Weighted clusters for the spin-1/2 ring-exchange model on a six-coordinated tetragonal net, J = (1, 1, 0.4), K = 0.1

Spins 1/2 sit on an infinite six-coordinated tetragonal net. Its 3D cell has four sites (A1 to A4), and A3(0,−1,0) is A3 shifted by (0,−1,0) cells. Each cell's twelve bonds form three symmetry classes:
class 1, J₁ = 1: A1–A2, A1–A4, A2–A3, A3–A4 (making squares)
class 2, J₂ = 1: A1–A3(0,−1,0), A1–A3(0,−1,−1), A2–A4(1,0,0), A2–A4(1,0,−1) (making chains)
class 3, J₃ = 0.4: A1–A2(0,−1,−1), A1–A4(1,0,0), A2–A3(1,0,−1), A3–A4(0,1,0) (making chains)
H = Σ J Sᵢ·Sⱼ + K Σ R counts each bond once, with K = 0.1 and ħ = 1. Each cell has a term R on the ring A1–A2–A3–A4. It is the cyclic permutation of the four spins plus its inverse. Bound the ground-state energy per site, e.

Bounds are rounded outwards (lower ones down, upper ones up). Unless stated otherwise, gaps and percentages come from the printed numbers.

Let c₁, c₂, c₃ be the means of ⟨S·S⟩ over each class and r that of ⟨R⟩ over the rings. Then e = c₁ + c₂ + 0.4 c₃ + 0.025 r. One bond has S·S = −3/4, 1/4 at total spin 0, 1, with levels −0.75, 0.25 in classes 1 and 2; −0.3, 0.1 in class 3. R lies between −2 and 2. Term by term, e ≥ −2 × 0.75 − 0.3 − (1/4) × 0.2 = −1.8500.

Any state bounds e from above. These repeat a unit along the given cell vectors, perhaps with commuting or disjoint gates on top, so that interval arithmetic can evaluate them on the infinite lattice.
optimized unit | repeated by | e ≤
eight unentangled spins | (1,1,0) (1,−1,−1) (0,0,1) | −0.4 + 10⁻⁶
one 16-site cluster | (1,1,0) (1,−1,−1) (0,0,2) | −0.5192
one 16-site cluster joined by four 4-site gates | (1,1,1) (1,1,−1) (1,−1,0) | −0.5721

For Anderson's cluster bound, spread one cell's total couplings, 4 for c₁, 4 for c₂, 1.6 for c₃ and 0.1 for r, over the matching terms in a cluster, to make an operator W. Averaged over its symmetry copies, ⟨W⟩ = 4e in the ground state, so e ≥ λ/4 for its lowest eigenvalue λ. The weights can be tuned, and other terms added with weights that cancel over equivalent places, since neither changes that average. These are six of 50 clusters tried with tuned weights, each the best trade-off of bound and simplicity in its size range, except V, picked as a weaker contrast:
I, A1 with five of its six neighbours and one further site: A1, A3(0,−1,0), A4, A3(0,−1,−1), A2(0,−1,−1), A2, A3
II, a class-1 bond with seven of its nine neighbours: A1, A2, A4(1,0,0), A4, A3, A3(0,−1,0), A1(0,1,1), A4(1,0,−1), A3(0,−1,−1)
III, a class-1 square with seven of its twelve neighbours: A1, A2, A3, A4, A3(0,−1,0), A4(1,0,0), A1(0,1,1), A2(−1,0,1), A2(−1,0,0), A1(−1,0,0), A1(0,1,0)
IV, a class-1 square with eight of its twelve neighbours: A1, A2, A3, A4, A3(0,−1,0), A4(1,0,0), A1(0,1,1), A2(−1,0,1), A2(−1,0,0), A1(−1,0,0), A1(0,1,0), A4(1,0,−1)
V, a class-1 square with four of its twelve neighbours and four further sites: A1, A2, A3, A4, A3(0,−1,0), A4(1,0,0), A1(0,1,1), A2(−1,0,1), A1(0,0,1), A2(0,0,1), A3(0,0,1), A4(0,0,1)
VI, a class-1 square with ten of its twelve neighbours: A1, A2, A3, A4, A3(0,−1,0), A4(1,0,0), A1(0,1,1), A2(−1,0,1), A2(−1,0,0), A1(−1,0,0), A1(0,1,0), A4(0,1,0), A4(1,0,−1), A3(0,−1,−1)

The table has certified lower bounds on e, with the number of free weights in brackets. The gap is from a row's best bound to the best trial state's energy, relative to 0.5784, that state's depth below the infinite-temperature energy 0.00625.
cluster | sites | bonds by class | equal weights | tuned weights | added pair terms | added four-site terms | gap | seconds
I | 7 | 5+2+2 | −0.7995 | −0.6628 (6) | −0.6625 (7) | −0.6624 (8) | 16% | 0.1
II | 9 | 4+5+3 | −0.7017 | −0.6512 (9) | −0.6415 (21) | −0.6385 (130) | 11% | 3
III | 11 | 5+6+5 | −0.7545 | −0.6471 (13) | −0.6397 (32) | not run | 12% | 1
IV | 12 | 5+7+5 | −0.7241 | −0.6371 (14) | −0.6291 (42) | not run | 9.9% | 3
V | 12 | 8+8+4 | −0.7186 | −0.7170 (3) | −0.7169 (4) | −0.7169 (6) | 25% | 0.4
VI | 14 | 6+8+6 | −0.7509 | −0.6302 (17) | −0.6281 (65) | not run | 9.7% | 25
On VI, tuned weights close 68% of the gap from −0.7509 and added pair terms 1.2%. The 9 sites of II beat the 12 of V by 0.0784.

Number the sites of IV from 1 to 12. Each row's terms share its weight evenly.
for | terms | equal weight | mean in a ground state of that W | tuned weight
c₁ | 1–2 | 0.8 | −0.236 | 0.885
c₁ | 1–4 | 0.8 | −0.232 | 0.727
c₁ | 2–3 | 0.8 | −0.263 | 1.209
c₁ | 3–4 | 0.8 | −0.206 | 1.114
c₁ | 9–10 | 0.8 | −0.738 | 0.065
c₂ | 1–5 | 4/7 | −0.620 | 0.163
c₂ | 2–6 | 4/7 | −0.385 | 0.774
c₂ | 2–12 | 4/7 | −0.465 | 0.689
c₂ | 3–7 | 4/7 | −0.457 | 0.557
c₂ | 3–11 | 4/7 | −0.429 | 0.464
c₂ | 4–8 | 4/7 | −0.623 | 0.706
c₂ | 4–9 | 4/7 | −0.094 | 0.647
c₃ | 1–6 | 0.32 | 0.089 | 0.397
c₃ | 2–7 | 0.32 | 0.210 | 0.448
c₃ | 3–8 | 0.32 | 0.155 | 0.455
c₃ | 4–5 | 0.32 | 0.166 | 0.198
c₃ | 4–10 | 0.32 | 0.083 | 0.102
r | 1–2–3–4 | 0.1 | −0.256 | 0.1
Equal weights let c₁ be −0.738 on 9–10 but −0.206 on the equivalent 3–4. Tuning gives these two terms the weights 0.065 and 1.1, and both means become −0.303 in a mixture of the tuned W's lowest states. For total Sᶻ = 0, 1, 2, 3, 4, W's lowest levels are −2.5482, −2.5482, −2.5475, −2.5192, −2.1714, and no other sector goes below the least of them. With these rounded weights, interval Cholesky factorization proves W ≥ −2.5483, so e ≥ −0.6371.

That optimum still tells apart operators that the lattice makes equivalent. Added terms equalize the sets (a), (b) and (c) in turn, each the best of up to four tried, using eight of the 28 further free weights.
set | added terms | mean just before its turn | weight
(a) | S·S on 5–6 | −0.102 | 0.028
(a) | S·S on 5–8 | −0.179 | 0.005
(a) | S·S on 6–7 | −0.114 | 0.037
(a) | S·S on 7–8 | −0.173 | 0.045
(a) | S·S on 9–11 | −0.276 | −0.049
(a) | S·S on 11–12 | −0.301 | −0.066
(b) | S·S on 1–3 | 0.213 | 0.304
(b) | S·S on 2–4 | 0.161 | −0.304
(c) | S·S on 5–7 | 0.059 | −0.01
(c) | S·S on 6–8 | 0.158 | −0.098
(c) | S·S on 9–12 | 0.195 | 0.108
The 18 earlier weights are now 0.917, 0.748, 1.201, 1.109, 0.025, 0.079, 0.877, 0.765, 0.452, 0.343, 0.782, 0.702, 0.483, 0.427, 0.473, 0.179, 0.038, 0.1. With this rounding, W ≥ −2.5275, so e ≥ −0.6319, a gain of 0.0052. With unrounded weights, the three steps bring 48.7%, 38.7% and 12.6% of the gain. The table's −0.6291 comes from a separate certificate, with all 42 free weights tuned to seven decimals.

The best lower bound is the table's entry for VI with added pair terms, whose certificate isn't printed. So −0.6281 ≤ e ≤ −0.5721, which is 0.1721 to 0.2281 below the unentangled state's −0.4. Diagonalizing 16 sites with periods (1,1,0) (1,−1,−1) (0,0,2) gives an uncertified −0.6129.
uncertified mean | optimum of cluster VI | best trial state | difference × coefficient in e
c₁ | −0.3083 | −0.3046 | 0.0037
c₂ | −0.3914 | −0.3383 | 0.0531
c₃ | 0.1767 | 0.1685 | −0.0033
r | 0.0428 | 0.1308 | 0.0022
The last column adds up to 0.0557, which differs from cluster VI's gap of 0.0560 owing to rounding.

Retuning cluster IV, without added terms, at other values of K gives these bounds, beside its uncertified means:
K | e ≥ | c₁ | c₂ | c₃ | r
−0.5 | −0.8041 | −0.46 | −0.17 | 0.09 | 1.70
−0.3 | −0.7240 | −0.44 | −0.23 | 0.12 | 1.47
−0.1 | −0.6617 | −0.39 | −0.32 | 0.17 | 0.96
0.3 | −0.6718 | −0.25 | −0.35 | 0.02 | −1.12
0.5 | −0.7417 | −0.25 | −0.28 | −0.06 | −1.57
0.9 | −0.9158 | −0.25 | −0.21 | −0.12 | −1.85
Used as a trial state at another K, the original ground state has energy e + (0.25 r)(K − 0.1), which can't be below that row's bound. Since e ≤ −0.5721, K = 0.5 gives r ≥ (−0.7417 + 0.5721)/0.1 ≥ −1.696 and K = −0.3 gives r ≤ (−0.7240 + 0.5721)/(−0.1) ≤ 1.519.